Ground-state energy of soft matter in 3 dimensions with the soft-core repulsion 1/(1 + (r/1.3)¹²)

Identical classical particles lie in 3 dimensions at mean density 1, with the pair energy v(r) = 1/(1 + (r/1.3)¹²). They may coincide. Bound e₀, the infimum of the energy per particle e over all periodic configurations, with any cell and any number of particles in it.

Bounds are rounded outwards (lower ones down, upper ones up). Unless stated otherwise, gaps come from the printed bounds, and shares of the gap are rounded so that they add up.

Poisson summation gives, for any smooth and rapidly falling radial h,
e = [ĥ(0) − h(0)]/2 + ½ Σ n (v − h)(r) + ½ Σ m ĥ(k),
where n is the mean number of partners at distance r, m ≥ 0 is the Bragg intensity at |k| > 0 (1 for each reciprocal vector of a lattice), and transforms use exp(−2πik·x). The first term is Cohn and Kumar's bound if h ≤ v and ĥ ≥ 0. Numerically v̂(0) = 10.22, and v̂ dips to −0.60 at k = 0.68, so h = v isn't allowed. The bcc crystal has its first Bragg shell at 1.122, and putting that at the dip would take (1.122/0.68)³ = 4.5 particles per site.

The best trial crystal from a wider scan, and four of its rivals, with each pair on a site costing v(0) = 1. Both v and e use the unrounded r, and e covers all shells, with the tail bounded.
crystal | per site | first three r (n) on other sites | v(r) | e, at most
fcc | 4 | 1.782 (48), 2.52 (24), 3.086 (96) | 0.0222, 0.000355, 3.12×10⁻⁵ | 2.0400
ideal hcp | 4 | 1.782 (48), 2.52 (24), 2.91 (8) | 0.0222, 0.000355, 6.33×10⁻⁵ | 2.0400
bcc | 4 | 1.732 (32), 2 (24), 2.828 (48) | 0.0310, 0.00566, 8.89×10⁻⁵ | 2.067
fcc | 3 | 1.619 (36), 2.289 (18), 2.804 (72) | 0.0671, 0.00112, 9.86×10⁻⁵ | 2.222
ideal hcp | 3 | 1.619 (36), 2.289 (18), 2.644 (6) | 0.0671, 0.00112, 0.000200 | 2.222

A certificate of degree 3. With x = 0.4πr² and y = πk²/0.4, the transform takes x, x², x³ times e⁻ˣ to 1.5 − y, 3.75 − 5y + y², 13.125 − 26.25y + 10.5y² − y³ times 0.4^(−3/2) e⁻ʸ. So
h = (0.9995 + 0.1901x + 0.1057x² − 0.03533x³) e⁻ˣ has
ĥ = 0.4^(−3/2) (1.21731875 + 0.2088125y − 0.265265y² + 0.03533y³) e⁻ʸ.
Interval arithmetic proves h ≤ v and ĥ ≥ 0. It's nearly tight at r = 0 (v = 1.000, h = 0.9995), r = 1.77 (v = 0.02405, h = 0.02400) and k = 0.76 (ĥ = 0.00017). With ĥ(0) = 4.8119 it gives e₀ ≥ 1.90.

Higher degrees, verified in the same way, with the best of five widths. Gaps are relative to the upper bound. The shells (uncertified) are the first with a weight over 0.001 in the relaxed optimum, the cheapest n, m ≥ 0 that obey Poisson's formula to that degree. No configuration need have them.
degree | x/πr² | r (n) | k (m) | lower bound | gap | seconds (for that width)
3 | 0.4 | 0 (2.53), 1.765 (52.1) | 0.762 (14.8) | 1.909 | 6.4% | 0.05
7 | 0.4 | 0 (2.65), 1.761 (49.5), 2.958 (124) | 0.743 (13.5), 1.248 (34.2) | 1.9588 | 4.0% | 0.08
15 | 0.4 | 0 (2.66), 1.761 (49.1), 2.886 (92.6) | 0.741 (13.4), 1.215 (25.3) | 1.9642 | 3.7% | 0.1
27 | 0.4 | 0 (2.66), 1.761 (49.1), 2.884 (91.2) | 0.741 (13.4), 1.213 (24.9) | 1.9643 | 3.7% | 0.2
41 | 0.6 | 0 (2.66), 1.761 (49.1), 2.884 (91.1) | 0.741 (13.4), 1.214 (24.9) | 1.9643 | 3.7% | 0.4
So 1.9643 ≤ e₀ ≤ 2.0400.

The gap, from unrounded values, shell by shell in the best trial state:
shell | n or m | share of gap
r = 0 | 3 | under 0.1%
r = 1.782 | 48 | 3.5%
r = 2.52 | 24 | 18.1%
k = 0.687 | 8 | 51.0%
k = 0.794 | 6 | 16.5%
k = 1.122 | 12 | 6.8%
Farther shells supply 4.1%.

The last h also proves e₀ ≥ 2.4643ρ − 0.5 at every density ρ. If no two particles are closer than r₀, h ≤ v is only needed beyond it, and degree 41 gives e ≥ 1.9782 for r₀ = 0.1, e ≥ 2.0285 for r₀ = 0.2 and e ≥ 2.1331 for r₀ = 0.3. So no configuration that keeps all particles 0.3 apart can reach e₀.